Two-sided bounds on the three lowest ¹S levels of the two-electron ion with Z = 1.5

Two electrons move in continuous space around a fixed nucleus of charge 1.5. In atomic units,
H = p₁²/2 + p₂²/2 − 1.5/r₁ − 1.5/r₂ + 1/r₁₂.
The ¹S sector has L = 0, even parity and symmetry in the positions of 1 and 2. Its continuum starts at E∞ = −1.125, the 1s energy of the one-electron ion. Enclose its lowest levels E₁ ≤ E₂ ≤ E₃, relative to the binding energies Bₖ = E∞ − Eₖ.

Bounds and the final ranges are rounded outwards (lower ends down, upper ends up). Gaps, shortfalls and percentages in the text come from the printed numbers, unless stated otherwise.

Dropping the repulsion. Removing the positive term 1/r₁₂ lowers every level and leaves the hydrogenic energies −1.125/n₁² − 1.125/n₂², of which those with both particles above 1s lie in the continuum. So E₁ ≥ −2.25000 (1s²), E₂ ≥ −1.40625 (1s2s), E₃ ≥ −1.25000 (1s3s) and E₄ ≥ −1.19532 (1s4s). These products are symmetrized. The radial functions begin 1s ∝ exp(−1.5r), 2s ∝ (1 − 0.75r) exp(−0.75r), 3s ∝ (1 − r + (1/6)r²) exp(−0.5r) and 4s ∝ (1 − 1.125r + 0.281r² − 0.0176r³) exp(−0.375r).

Bazley's projection. Part of the repulsion can be put back: summed over the lowest j of these states, Cauchy–Schwarz gives 1/r₁₂ ≥ Σ |m⟩(D⁻¹)ₘₙ⟨n| with Dₘₙ = ⟨m|r₁₂|n⟩. For 1s², 1s2s, 1s3s and 1s4s,
D ≈ [1.46, −0.425, −0.179, −0.107; −0.425, 4.11, −1.21, −0.512; −0.179, −1.21, 9.06, −2.52; −0.107, −0.512, −2.52, 16.0],
D⁻¹ ≈ [0.714, 0.0837, 0.0286, 0.0120; 0.0837, 0.266, 0.0415, 0.0156; 0.0286, 0.0415, 0.122, 0.0208; 0.0120, 0.0156, 0.0208, 0.0664],
whose diagonal keeps 76%, 76%, 77% and 74% of their mean repulsions 0.938, 0.348, 0.158 and 0.0900. Adding such a matrix, unrounded, to the j energies and diagonalizing gives the bounds below, for some of the j tried. States left out keep their energies, and are named in brackets where they set a bound.
j | up to | E₁ ≥ | E₂ ≥ | E₃ ≥ | E₄ ≥
1 | 1s² | −1.56429 | −1.40625 (1s2s) | −1.25000 (1s3s) | −1.19532 (1s4s)
2 | 1s2s | −1.55633 | −1.25000 (1s3s) | −1.19532 (1s4s) | −1.17000 (1s5s)
3 | 1s3s | −1.55437 | −1.19532 (1s4s) | −1.17165 | −1.17000 (1s5s)
4 | 1s4s | −1.55359 | −1.17175 | −1.17000 (1s5s) | −1.15625 (1s6s)
5 | 1s5s | −1.55321 | −1.17175 | −1.15625 (1s6s) | −1.14796 (1s7s)
7 | 1s7s | −1.55284 | −1.17175 | −1.14288 | −1.14258 (1s8s)
8 | 1s8s | −1.55275 | −1.17175 | −1.14288 | −1.13889 (1s9s)
9 | 1s9s | −1.55269 | −1.17175 | −1.14288 | −1.13625 (1s10s)
10 | 1s10s | −1.55264 | −1.17175 | −1.14288 | −1.13440
13 | 1s13s | −1.55255 | −1.17175 | −1.14288 | −1.13440

Temple and Lehmann. Take the bound on E₄ as ρ = −1.1344. No level lies between E₃ and ρ, so (H − E₃)(H + 1.1344) ≥ 0. Any ψ with ⟨H⟩ < −1.1344 and variance σ² then gives E₃ ≥ ⟨H⟩ − σ²/(−1.1344 − ⟨H⟩). Temple's bound uses the third Rayleigh–Ritz function, and Lehmann's the function that maximizes the right-hand side, among
ψ = P(Ω) exp(−1.5r₁ − 0.28r₂) + P(Ω − 2) exp(−1.7r₁ − 1.7r₂) + (1 ↔ 2),
where each P(n) is any polynomial of degree n in r₁, r₂, r₁₂ (absent for n < 0). For φ = exp(−1.5r₁ − 0.28r₂), with θᵢ the angle at particle i,
Hφ/φ ≈ −1.1642 − 1.22/r₂ + 1/r₁₂,
[H, r₁₂]φ/φ ≈ −2/r₁₂ + 1.5 cos θ₁ + 0.28 cos θ₂,
so a factor 1 + 0.5r₁₂ cancels φ's pole at r₁₂ = 0. The table gives the Ritz upper bound, that function's variance, the two lower bounds, and the gap from Lehmann to Ritz.
Ω | terms | Ritz | σ² | Temple | Lehmann | gap/B₃ | seconds
1 | 4 | 0.004 | 1.30 | – | – | – | 0.01
2 | 11 | −1.134 | 0.0163 | – | – | – | 0.02
3 | 23 | −1.1407 | 7.16e-4 | −1.26 | −1.157 | 0.98 | 0.05
4 | 42 | −1.14147 | 1.66e-4 | −1.165 | −1.1439 | 0.15 | 0.09
5 | 69 | −1.14156 | 1.98e-5 | −1.1444 | −1.14186 | 0.018 | 0.3
7 | 154 | −1.1415799 | 6.49e-7 | −1.141671 | −1.141611 | 0.0019 | 1
9 | 290 | −1.1415800 | 1.20e-7 | −1.141597 | −1.1415874 | 4.5e-4 | 5
Up to Ω = 2 the Ritz value exceeds −1.1344, so no lower bound is given. Interval arithmetic certifies −1.1415874 ≤ E₃ ≤ −1.1415800, and the upper bound gives the scale B₃ ≈ 0.01658.

A certificate of 10 terms:
ψ = (1 − 0.68r₂ + 0.15r₂² − 0.011r₂r₁₂ − 0.024r₂³ + 0.001r₂²r₁₂ + 0.0015r₂⁴) exp(−1.5r₁ − 0.28r₂) + (−0.7r₂ + 0.48r₁₂ + 0.14r₂r₁₂) exp(−1.7r₁ − 1.7r₂) + (1 ↔ 2)
has ⟨H⟩ ≈ −1.14217 and σ² ≈ 6.42e-5. Subtracting 6.42e-5/0.00777 gives E₃ ≥ −1.1505, which is 0.54 B₃ short of the upper bound. Refitting without each term in turn, with unrounded coefficients, multiplies the shortfall by 1.3, 1.3, 1.3, 1.1, 1.5, 1.1, 2.2, 1.1, 1.2, 1.0. With so few terms the bound is still weaker than Bazley's −1.14288.

What mattered for E₃. With the space at Ω = 5 restricted in one way at a time, the unrounded bounds lie this far from the unrounded Ritz value at Ω = 9, in units of B₃:
restriction | terms | Ritz above | Lehmann below
full space | 69 | 6.3e-4 | 0.016
without exp(−1.7r₁ − 1.7r₂) | 56 | 0.0029 | 0.35
no r₁₂ in P | 27 | 0.014 | 0.34
even powers of r₁₂ in P | 42 | 0.0031 | 0.32
P linear in r₁₂ | 46 | 7.2e-4 | 0.15
P quadratic in r₁₂ | 58 | 6.3e-4 | 0.030
exact cusps for each exponential | 44 | 0.0017 | 0.23

Level 2. The lower bound on E₃, rounded down, now serves as ρ = −1.1416, with
ψ = P(Ω) exp(−1.5r₁ − 0.42r₂) + P(Ω − 2) exp(−1.7r₁ − 1.7r₂) + (1 ↔ 2). Its first term has Hφ/φ ≈ −1.2132 − 1.08/r₂ + 1/r₁₂.
Ω | terms | Ritz | σ² | Temple | Lehmann | gap/B₂ | seconds
1 | 4 | −1.157 | 0.0297 | −3.1 | −1.49 | 8.0 | 0.02
2 | 11 | −1.165 | 0.00359 | −1.32 | −1.208 | 1.0 | 0.03
3 | 23 | −1.1663 | 5.33e-4 | −1.188 | −1.1744 | 0.20 | 0.07
4 | 42 | −1.16641 | 4.72e-5 | −1.1684 | −1.16737 | 0.023 | 0.2
5 | 69 | −1.166418 | 8.65e-6 | −1.16677 | −1.16661 | 0.0046 | 0.5
7 | 154 | −1.166418 | 1.27e-6 | −1.166470 | −1.166443 | 6.0e-4 | 2
9 | 290 | −1.1664187 | 3.31e-7 | −1.166433 | −1.1664244 | 1.4e-4 | 7
At Ω = 2, by the unrounded values, Lehmann gives up about 6.5e-4 in ⟨H⟩ to cut σ² from 0.00359 to 9.95e-4. So −1.1664244 ≤ E₂ ≤ −1.1664187, and the upper bound gives the scale B₂ ≈ 0.04142.

A certificate of 9 terms:
ψ = (r₂ − 0.47r₂² − 0.18r₂r₁₂ + 0.038r₂²r₁₂ − 0.0077r₂³r₁₂ + 0.0026r₂²r₁₂²) exp(−1.5r₁ − 0.42r₂) + (4.6 + 1.7r₁₂ + 1.8r₂r₁₂) exp(−1.7r₁ − 1.7r₂) + (1 ↔ 2)
has ⟨H⟩ ≈ −1.1640 and σ² ≈ 3.25e-4. Subtracting 3.25e-4/0.0224 gives E₂ ≥ −1.179, which is 0.30 B₂ short of the upper bound. Refitted without each term in turn, the shortfall grows by factors of 1.9, 2.0, 1.3, 1.2, 1.6, 1.3, 2.3, 1.8, 1.5. With so few terms the bound is still weaker than Bazley's −1.17175.

Where the slack in E₂ is. By quadrature, each range of the larger distance holds these shares of the Ritz function's probability and variance:
max(r₁, r₂) | probability at Ω = 5 | σ² at Ω = 2 | σ² at Ω = 5
below 0.3 | < 0.1% | 9.5% | 21.8%
0.3 to 2 | 2.0% | 72.3% | 65.5%
2 to 9 | 51.5% | 15.2% | 11.6%
9 to 20 | 45.4% | 3.0% | 0.9%
above 20 | 1.1% | < 0.1% | 0.2%

Level 1. The lower bound on E₂, rounded down, now serves as ρ = −1.167, with
ψ = P(Ω) exp(−1.5r₁ − 1.5r₂) + P(Ω − 2) exp(−4.3r₁ − 4.3r₂) + (1 ↔ 2). Its first term has Hφ/φ ≈ −2.25 + 1/r₁₂.
Ω | terms | Ritz | σ² | Temple | Lehmann | gap/B₁ | seconds
0 | 1 | −1.312 | 0.621 | −5.6 | −5.6 | 13 | 0.01
1 | 3 | −1.445 | 0.0836 | −1.75 | −1.58 | 0.40 | 0.01
2 | 8 | −1.4635 | 0.0150 | −1.515 | −1.475 | 0.034 | 0.03
3 | 16 | −1.4650 | 0.00231 | −1.4728 | −1.4669 | 0.0056 | 0.05
4 | 29 | −1.46526 | 2.65e-4 | −1.46615 | −1.46553 | 7.9e-4 | 0.1
6 | 72 | −1.465278893 | 3.612e-6 | −1.465292 | −1.4652830 | 1.2e-5 | 0.6
8 | 145 | −1.465279050 | 1.30e-7 | −1.46527949 | −1.46527922 | 5.0e-7 | 2
10 | 256 | −1.4652790517 | 1.93e-8 | −1.465279117 | −1.465279082 | 8.9e-8 | 6
At Ω = 2, by the unrounded values, Lehmann gives up about 0.0018 in ⟨H⟩ to cut σ² from 0.0150 to 0.00381. So −1.465279082 ≤ E₁ ≤ −1.4652790517, and the upper bound gives the scale B₁ ≈ 0.3403.

A certificate of 8 terms:
ψ = (1 + 0.47r₁₂ + 0.47r₂² − 0.052r₁r₂ − 0.055r₁₂² − 0.17r₁r₂² + 0.11r₁r₂r₁₂ + 0.025r₂⁴) exp(−1.5r₁ − 1.5r₂) + (1 ↔ 2)
has ⟨H⟩ ≈ −1.46510 and σ² ≈ 0.00133. Subtracting 0.00133/0.2981 gives E₁ ≥ −1.4696, which is 0.013 B₁ short of the upper bound. Refitted without each term in turn, the shortfall grows by factors of 100, 43, 14, 1.4, 3.3, 4.9, 7.4, 1.9.

Lehmann's bound on E₁ at Ω = 6, with other proved values of ρ, each rounded down, and its shortfall from the upper bound −1.4652790517:
level that ρ bounds, and how | ρ | E₁ ≥ | shortfall/B₁
E₂, no repulsion | −1.4063 | −1.4653008 | 6.4e-5
E₂, Bazley, j = 13 | −1.172 | −1.4652831 | 1.2e-5
E₂, as above | −1.167 | −1.4652830 | 1.2e-5
Taking E∞ for ρ, as if no level lay between, would return −1.465263, which exceeds the upper bound and is false.

Bazley's slack. At j = 13, with an eigenvector of about 0.979 1s² − 0.20 1s2s − 0.050 1s3s − 0.024 1s4s + …, the bound E₁ ≥ −1.55255 falls short of the best upper bound by 0.26 B₁. By the unrounded bounds, adding the single state 2s² recovers 0.12% of the shortfall, 2p² 1.7%, 2s3s 0.033%, 2p3p 0.41%, 3s² 0.0028% and 3p² 0.035%. These gains needn't add, and these states together recover 3.1%.

What follows. Far out, the outer electron feels −0.5/r, so B = 0.125/ν² defines an effective quantum number ν. One unit of energy is about 27.211 eV, and the approximate values come from the lower ends. The last 3 columns show how far each lower bound falls short of the best upper one, divided by that level's scale.
k | Bₖ | ≈ Bₖ in eV | ν | no repulsion | Bazley | Lehmann
1 | 0.3402790517 to 0.3402790820 | 9.26 | 0.606 to 0.607 | 2.3 | 0.26 | 8.9e-8
2 | 0.0414187 to 0.0414244 | 1.13 | 1.737 to 1.738 | 5.8 | 0.13 | 1.4e-4
3 | 0.0165800 to 0.0165874 | 0.451 | 2.745 to 2.746 | 6.5 | 0.078 | 4.5e-4